Error bounds on the dipole moment μ_z of oxygen difluoride

Oxygen difluoride, OF₂, lies in the yz plane, with z pointing from O along the bisector of its two equal bonds. It has O–F = 1.40 Å and ∠FOF = 104°. Ĥ is the Coulomb Hamiltonian of 20 electrons (6 more are frozen) in 12 orbitals: 3a₁² 2b₂² 4a₁² 1b₁² 5a₁² 3b₂² 1a₂² 4b₂² 6a₁² 2b₁² of Hartree–Fock (RHF) in cc-pVDZ, and the 2 virtual combinations closest to the STO-3G space. Its rounded integrals define a finite-basis problem, not the continuum one. Energies are in mEh, with totals counted from E(RHF) = −273.464 Eh. The Fock levels are 3a₁ −1761 (69% on F), 2b₂ −1642 (94% on F), 4a₁ −1287 (60% on O), 1b₁ −819 (59% on F), 5a₁ −801 (74% on F), 3b₂ −799 (69% on F), 1a₂ −721 (100% on F), 4b₂ −677 (96% on F), 6a₁ −649 (65% on F), 2b₁ −578 (60% on O), 7a₁ 188 (51% on F) and 5b₂ 235 (59% on O). Percentages are uncertified weights of orbitals on sets of like atoms and, below, of vectors in excitations i → a of the RHF determinant (only the largest are listed).

ψ is the lowest of 480 ¹A₁ states (in C₂v), and A is the dipole moment μ_z, Σqz over all charges q, about the centre of nuclear charge (in D). Operators are projected on these states. Atomic orbitals are the valence STO-3G functions, projected on the active orbitals and Löwdin-orthogonalized. Enclose ⟨A⟩ in ψ from the means E, a and standard deviations σ, Δ of Ĥ, A in trial states φ: Ritz vectors in the Hartree–Fock determinant's Krylov spaces. A sharp floor under the second level may be used. Bounds are rounded outwards. Widths are taken from the printed bounds; other table entries, intermediate steps and diagnostics use unrounded values.

As an exception, ratios quoted in the text come from the printed numbers. Bounds on sin θ are rounded up, and the worst-case cos θ down.

The one-electron matrix of A has the rounded eigenvalues −2.77, −2.73, −1.35, −1.3, −1.25 (×2), 0.12, 0.14, 1.38, 2.88, 2.96, 4.52, and the frozen electrons add 0.64. Filling the unrounded ones from either end with 10 pairs gives A₋ = −11.7 ≤ A ≤ A₊ = 14.4. Shell by shell, RHF gives 0.636 (frozen electrons) − 2×0.135 (3a₁) − 2×0.958 (2b₂) + 2×1.180 (4a₁) + 2×0.345 (1b₁) − 2×0.010 (5a₁) − 2×0.346 (3b₂) − 2×1.251 (1a₂) − 2×1.017 (4b₂) + 2×0.426 (6a₁) + 2×1.238 (2b₁) ≈ −0.42. The determinant's Δ² = 2×1.87² (3b₂ → 5b₂) + 2×1.32² (6a₁ → 7a₁) + 2×1.29² (5a₁ → 7a₁) + 2×0.685² (4b₂ → 5b₂) + … ≈ 3.84², and its σ² = 441² is 14% 3b₂ 6a₁ → 7a₁ 5b₂, 11% 3b₂² → 5b₂² and 10% 5a₁ 3b₂ → 7a₁ 5b₂. The second ¹A₁ level (34% 4b₂ → 5b₂), rounded down, is β = 187. A verified Cholesky factorization of Ĥ − β plus a rank-one term proves that only ψ lies below it (this step needs the whole matrix, and is not timed below).

Write ψ = φ cos θ + χ sin θ, with χ ⊥ φ. Any admixture of levels above β adds to the spread of φ's energy, so (Temple, Eckart) tan θ ≤ σ/(β − E), which for Krylov 2 is 199.6/(187 + 105.4): at worst, sin θ = 0.564 and cos θ = 0.8257. If B ⪰ 0 has mean b in φ, Cauchy–Schwarz gives ⟨B⟩ ≥ ⟨ψ|B|φ⟩²/b ≥ (b cos θ − Δ sin θ)²/b for a positive bracket (Weinhold). Here a = −0.37 and Δ = 3.226. For B = A + 11.7 the bracket is 11.33×0.8257 − 3.226×0.564 = 7.54, so ⟨A⟩ ≥ −11.7 + 7.54²/11.33 ≈ −6.7. For B = 14.4 − A the bracket is 14.77×0.8257 − 3.226×0.564 = 10.38, so ⟨A⟩ ≤ 14.4 − 10.38²/14.77 ≈ 7.2.

The same steps for each trial state, with the milliseconds taken to find it, give:
φ | dimension | ms | E | σ | a | Δ | sin θ ≤ | lower | upper
RHF | 1 | <0.1 | 0.0 | 441 | −0.42 | 3.84 | 0.921 | A₋ | 14.1
Krylov 2 | 2 | 0.4 | −105.4 | 200 | −0.37 | 3.23 | 0.564 | −6.7 | 7.2
Krylov 4 | 4 | 0.7 | −126.8 | 52.6 | −0.30 | 3.03 | 0.166 | −1.6 | 1.1
Krylov 6 | 6 | 1 | −128.1 | 18.9 | −0.28 | 3.06 | 0.0598 | −0.69 | 0.14
Krylov 8 | 8 | 1 | −128.4 | 10.6 | −0.28 | 3.08 | 0.0337 | −0.51 | −0.06
Krylov 12 | 12 | 2 | −128.5 | 1.29 | −0.301 | 3.08 | 0.00410 | −0.327 | −0.275
Krylov 16 | 16 | 3 | −128.5 | 0.206 | −0.3008 | 3.08 | 0.000653 | −0.3048 | −0.2967
Krylov 24 | 24 | 4 | −128.5 | 0.00798 | −0.30063 | 3.08 | 2.54×10⁻⁵ | −0.30079 | −0.30047

The RHF value, −0.418664, is first excluded by Krylov 12, and Krylov 24 proves that correlation in this space raises ⟨A⟩ by 0.11787 to 0.11820 D. ⟨A⟩ is negative, as Krylov 8 is the first to prove. The width at Krylov 24 is 0.27% of 0.118, the distance from RHF's −0.419 to the uncertified true −0.301.

Diagonalization (uncertified) gives E₀ = −128.45 and ⟨A⟩ = −0.300628, and locates the slack. For some of the trial states, the table compares the bound on sin θ that an exact E₀ would allow with the true value, and then shows what the error χ is made of and how much it changes ⟨A⟩:
φ | E − E₀ | Eckart's √((E − E₀)/(β − E₀)) | true sin θ | χ | unsigned cosine of χ and (A − a)φ | linear term, sin 2θ ⟨χ, Aφ⟩ | ⟨A⟩ − a
Krylov 2 | 23 | 0.28 | 0.14 | 69% doubles | 0.070 | 0.063 | 0.073
Krylov 4 | 1.7 | 0.073 | 0.047 | 53% singles | 0.0095 | 0.0027 | 0.0042
Krylov 6 | 0.31 | 0.032 | 0.024 | 66% singles | 0.13 | −0.019 | −0.019
Krylov 8 | 0.069 | 0.015 | 0.010 | 67% singles | 0.25 | −0.016 | −0.016
Krylov 12 | 0.0010 | 0.0018 | 0.0012 | 50% doubles | 0.0094 | 6.9×10⁻⁵ | 7.0×10⁻⁵

At Krylov 4, the bound on sin θ is 3.5 times the truth: it allows for an error only 315 above E₀, while the root-mean-square excitation is 1120.

With Krylov 24's sin θ ≤ 2.54×10⁻⁵, other observables are bounded too:
observable | range | RHF | a | Δ | lower | upper
O–F spin correlation, the scalar product of the valence spins on the two atoms, averaged over the 2 such bonds | [−1, 0] | −0.3689 | −0.507665 | 0.384 | −0.507685 | −0.507645
number of promoted electrons, the total occupation of the orbitals that RHF leaves empty | [0, 4] | 0 | 0.189855 | 0.599 | 0.189824 | 0.189885

Varying O–F, with new orbitals, Krylov 24 gives:
O–F | β − E | σ | sin θ ≤ | range | a | Δ | lower | upper
1.20 Å | 577 | 0.000281 | 4.88×10⁻⁷ | [−10.4, 13.5] | −0.0383225 | 2.71 | −0.0383251 | −0.0383198
1.40 Å | 315 | 0.00798 | 2.54×10⁻⁵ | [−11.7, 14.4] | −0.30063 | 3.08 | −0.30079 | −0.30047
1.60 Å | 171 | 0.0418 | 0.000245 | [−12.8, 15.4] | −0.4584 | 3.23 | −0.4600 | −0.4568
1.90 Å | 67 | 0.251 | 0.00374 | [−14.6, 17.1] | −0.432 | 3.12 | −0.456 | −0.408
2.20 Å | 27 | 1.29 | 0.0471 | [−16.3, 18.9] | −0.25 | 2.81 | −0.55 | 0.06

So ⟨A⟩ falls at each step up to 1.60 Å.